A Delsarte–Yudin test of the axes through the tensor product of simplices with 3 and 5 vertices as a ground state of −r on ℝP⁷

N = 15 undirected axes in ℝ⁸ act as classical particles. Two at an angle θ have the distance r = sin θ. The energy E sums −r over all 105 pairs, and E₀ is its minimum. The candidate is the axes through the tensor products of unit vectors to the vertices of regular simplices of 3 and 5 points.

Bounds are rounded outwards (lower ones down, upper ones up). Unlike other decimals, differences from a bound (also as percentages) use its printed value.

Inner products multiply. Changing a factor contributes −1/2 and −1/4 respectively, in 2 and 4 ways. For axes these inner products are squared.

With t = cos²θ, a pair has f(t) = −(1 − t)^(1/2). The zonal polynomials of ℝP⁷ are P₁ = (8t − 1)/7, P₂ = (40t² − 20t + 1)/21, P₃ = (896t³ − 840t² + 180t − 5)/231, P₄ = (3840t⁴ − 5376t³ + 2240t² − 280t + 5)/429, P₅ = (22528t⁵ − 42240t⁴ + 26880t³ − 6720t² + 560t − 7)/1001, … Decimals are calculated from unrounded values, and then rounded.
t | partners n | f | P₁ | P₂ | P₃ | P₄ | P₅
1/64 | 8 | −0.9921567 | −1/8 | 17/512 | −233/22528 | 2287/851968 | 0.00020921
1/16 | 4 | −0.9682458 | −1/14 | −1/224 | 17/1232 | −427/36608 | 3937/512512
1/4 | 2 | −0.8660254 | 1/7 | −1/14 | 1/154 | 2/143 | −10/1001
So E/N = ½ Σ n f = −6.771144. The candidate's structure factors S_k = 1 + Σ n P_k are S₁ = 0, S₂ = 495/448, S₃ = 2775/2816, S₄ = 1.0028, S₅ = 1.0124, so it's a 1-design. Any configuration's S_k are sums of squares, and for h = Σ c_k P_k,
2E/N = 15c₀ − h(1) + Σ n (f − h) + Σ_(k≥1) c_k S_k.
A bound needs h ≤ f and c₁, c₂, … ≥ 0.

Interpolating f at its own 1/64, 1/64, 1/16, 1/16, 1/4, 1/4 gives Newton coefficients −0.9921567, 0.5039526, 0.1311291, 0.06908254, 0.05321768, 0.04716392, and h = −0.9313557 + 0.5156283 P₁ + 0.1231956 P₂ + 0.0459422 P₃ + 0.01368439 P₄ + 0.002095662 P₅. It proves E₀/N ≥ −6.86977, and misses the candidate by (c₂S₂ + c₃S₃ + c₄S₄ + c₅S₅)/2 ≈ 0.0986.

With S₁ = 0 the 14 partners have the mean t = 1/16, so Jensen's inequality suggests a tangent there. At t = 1/16, f = −0.9682458 and f′ = 0.5163978, so the tangent is h = −0.935971 + 0.4518481 P₁. The slack f − h = (t − 1/16)² f⁽²⁾(ξ)/2 is nonnegative, like every derivative of f. Hence E₀/N ≥ (15c₀ − h(1))/2 ≈ (15 × (−0.935971) − (−0.4841229))/2, and
−6.77773 ≤ E₀/N ≤ −6.77114.

These bounds differ by 0.00659, which is 2.6% of the 0.252 saved over random positions. Of the slack, 18.0% comes from t = 1/64 and 82.0% from t = 1/4. The candidate is not a ground state: numerical descent reaches a verified E/N ≤ −6.77694, which is below the candidate's E/N by 0.00580, or 88% of the gap. So −6.77773 ≤ E₀/N ≤ −6.77694.